Choosing moments to bound the energy of a five-site piece of the triangular lattice in the Hubbard model

The sites, with one orbital each, lie on a triangular grid:

 1   2   3
       4   5

The six nearest-neighbour bonds are 1–2–3–4–5, 2–4 and 3–5. The Hamiltonian is H = −t Σ hᵢⱼ + U Σ nᵢ↑nᵢ↓, where hᵢⱼ = Σσ (c†ᵢσ cⱼσ + h.c.) hops along a bond. Here t = −1 and U = 8, so energies are in units of |t|.

E₀ is the lowest energy of this finite lattice model with seven electrons. Which of 11 families of constraints raise a lower bound on it most cheaply?

Bounds are rounded outwards (lower ones down, upper ones up), and in the table of candidates, shares between 1.5% and 2% are rounded down. Unless stated otherwise, gaps and percentages come from the printed numbers.

The one-electron levels are −1.776, −1, −0.589, 0.724 and 2.641, so seven free electrons leave an open shell, with one in the orbital at 0.724, at a total of −6.01. With the interaction, the best determinant found gives E₀ ≤ 12.414465, and a numerical eigenvector of spin 1/2 over 50 determinants gives E₀ ≤ 11.405167. Their difference, 1.009298, serves as the correlation energy.

A ground state chosen with total Sᶻ = ½ makes the matrix ⟨A†B⟩ positive semidefinite for A, B in any list of operators, and has ⟨A†(Σnᵢ − 7)⟩ = ⟨A†(Sᶻ − ½)⟩ = 0, so the least ⟨H⟩ under these conditions is a lower bound. The first list has 1, cᵢσ, nᵢ, nᵢ↑nᵢ↓, cᵢ↑cᵢ↓, the spins Sᵢ and their adjoints. Operators that lead to an impossible sector are set to annihilate the state. Averaging over the symmetry (3↔4) leaves 100 unknown moments, and the bound is 9.993883. No state has the optimal moments found. They make site 3 empty, single and double with probabilities p₀ = 0.000, p₁ = 0.604 and p₂ = 0.396, for which Cauchy–Schwarz limits √(⟨h₂₃⟩² + ⟨h₃₄⟩² + ⟨h₃₅⟩²) to √(8p₁)(√p₀ + √p₂) = 1.38, yet they have √(0.853² + 1.209² + 1.025²) = 1.80.

At site 2 the equations of motion are
  [c₂↑, H] = c₁↑ + c₃↑ + c₄↑ + 8n₂↓c₂↑,
  [n₂↓c₂↑, H] = 8n₂↓c₂↑ + (n₂↓c₁↑ − S⁻₂c₁↓ + c†₁↓c₂↑c₂↓) + (n₂↓c₃↑ − S⁻₂c₃↓ + c†₃↓c₂↑c₂↓) + (n₂↓c₄↑ − S⁻₂c₄↓ + c†₄↓c₂↑c₂↓).
They suggest some of these 11 candidates, each taken together with adjoints, spin-rotated images and i ↔ j:
- Hubbard operators: nᵢ↓cᵢ↑ on the 5 sites
- singlet pairs: cᵢ↑cⱼ↓ − cᵢ↓cⱼ↑ on the 6 bonds
- triplet pairs: cᵢ↑cⱼ↑ on the 6 bonds
- spin-dressed electrons: Sᶻᵢcⱼ↑ + S⁻ᵢcⱼ↓ on the 6 bonds
- charge-dressed electrons: nᵢcⱼ↑ on the 6 bonds
- exchange operators: Sᵢ·Sⱼ on the 6 bonds
- assisted hops: Σσ (nᵢ,−σ − ½)c†ᵢσ cⱼσ on the 6 bonds
- distant spin dressings: Sᶻᵢcₖ↑ + S⁻ᵢcₖ↓ on the 3 pairs i, k two bonds apart
- distant hops: c†ᵢσ cₖσ′ on the 3 pairs i, k two bonds apart
- two-site density matrices: ρ ⪰ 0 on the 6 bonds
- three-site density matrices: ρ ⪰ 0 on the 6 connected triples

Each round tries every candidate left. The table gives the share of the remaining gap that it closes, and in brackets the moments that it adds. Of those that close at least 2% and a third of the round's largest share, the best per added moment is kept. A row ends when its family is kept. We stop after six rounds. Figures for sets whose bounds aren't printed use unrounded values.

candidate | round 1 | round 2 | round 3 | round 4 | round 5 | round 6
Hubbard operators | 82% (40) | 76% (18)
singlet pairs | 34% (27) | 31% (20) | 13% (20) | 6% (20) | 0% (20) | 0% (14)
triplet pairs | 0% (39) | 0% (32) | 7% (32) | 0.1% (32) | 5% (32) | 13% (20)
spin-dressed electrons | 0% (124) | 14% (102) | 70% (134) | 69% (187) | 86% (196)
charge-dressed electrons | 13% (114) | 38% (92) | 65% (118) | 66% (169)
exchange operators | 0% (38) | 0% (38) | 0% (38) | 0% (37) | 0% (37) | 1.6% (20)
assisted hops | 62% (149) | 46% (127) | 28% (125) | 20% (125) | 8% (110) | 4% (78)
distant spin dressings | 0% (47) | 0% (47) | 32% (55)
distant hops | 1% (66) | 13% (66) | 7% (58) | 10% (53) | 1% (39) | 6% (25)
two-site density matrices | 65% (22)
three-site density matrices | 93% (556) | 81% (534) | 85% (522) | 86% (506) | 86% (414) | 93% (330)

round | added | moments | largest block | seconds for the kept set | E₀ ≥ | gap/correlation energy
1 | two-site density matrices | 122 | 11 | 0.1 | 10.909347 | 49%
2 | Hubbard operators | 140 | 11 | 0.1 | 11.288083 | 12%
3 | distant spin dressings | 195 | 12 | 0.08 | 11.325178 | 7.9%
4 | charge-dressed electrons | 364 | 19 | 0.1 | 11.378231 | 2.7%
5 | spin-dressed electrons | 560 | 26 | 0.4 | 11.401516 | 0.36%
6 | three-site density matrices | 890 | 26 | 2.6 | 11.404899 | 0.027%

The spin-dressed electrons work together with the two-site density matrices: they raise the bound by under 0.001 in round 1, but by 0.072 in round 2. Once the spin-dressed electrons are in, the gain from three-site density matrices falls from 0.023 to 0.003383.

Here are some uncertified moments of the optima found, beside the symmetry-averaged trial state's. Some spin correlations are left out.

moment | round 1 | round 2 | round 6 | trial state
⟨n₁⟩ | 1.440 | 1.312 | 1.269 | 1.269
⟨n₂⟩ | 1.402 | 1.431 | 1.466 | 1.466
⟨n₃⟩ | 1.393 | 1.438 | 1.406 | 1.406
⟨n₅⟩ | 1.370 | 1.381 | 1.453 | 1.453
⟨n₁↑n₁↓⟩ | 0.442 | 0.314 | 0.271 | 0.271
⟨n₂↑n₂↓⟩ | 0.407 | 0.441 | 0.481 | 0.482
⟨n₃↑n₃↓⟩ | 0.409 | 0.456 | 0.428 | 0.428
⟨n₅↑n₅↓⟩ | 0.378 | 0.392 | 0.465 | 0.466
⟨h₁₂⟩ | −0.896 | −0.828 | −0.802 | −0.802
⟨h₂₃⟩ | −0.880 | −0.770 | −0.746 | −0.745
⟨h₃₄⟩ | −0.947 | −0.994 | −1.012 | −1.012
⟨h₃₅⟩ | −0.926 | −0.913 | −0.943 | −0.943
⟨S₁·S₂⟩ | – | – | −0.042 | −0.042
⟨S₂·S₃⟩ | – | – | −0.082 | −0.082
⟨S₃·S₄⟩ | – | – | −0.193 | −0.193
⟨S₃·S₅⟩ | – | – | −0.146 | −0.146

The mean occupations per one-electron orbital, each rounded on its own, are:

level | round 1 | round 2 | round 6 | trial state
−1.776 | 1.970 | 1.979 | 1.938 | 1.937
−1.000 | 1.867 | 1.935 | 1.912 | 1.912
−0.589 | 1.978 | 1.849 | 1.902 | 1.903
0.724 | 1.072 | 0.999 | 1.051 | 1.051
2.641 | 0.113 | 0.238 | 0.197 | 0.197

With the multipliers checked in interval arithmetic, the families kept give 11.404899 ≤ E₀ ≤ 11.405167. For other values of U, here is the bracket with the first list and Hubbard operators, and the share of it that one more family closes.

U | −8 | −2 | 1 | 2 | 4 | 16
E₀ ≤ | −27.411 | −10.914 | −3.675 | −1.409 | 2.974 | 27.766
E₀ ≥ | −28.124 | −11.016 | −3.689 | −1.454 | 2.854 | 27.352
singlet pairs | 0% | 0% | 0% | 0% | 0% | 0%
triplet pairs | 0% | 0% | 0% | 0% | 0% | 0%
spin-dressed electrons | 46% | 60% | 64% | 66% | 69% | 77%
charge-dressed electrons | 62% | 78% | 73% | 71% | 71% | 78%
exchange operators | 0% | 0% | 0% | 0% | 0% | 0%
assisted hops | 37% | 14% | 1% | 6% | 20% | 60%
distant spin dressings | 10% | 15% | 36% | 44% | 47% | 28%
distant hops | 0% | 0% | 0% | 0% | 0% | 0%
two-site density matrices | 63% | 66% | 58% | 58% | 56% | 49%
three-site density matrices | 91% | 90% | 92% | 92% | 92% | 94%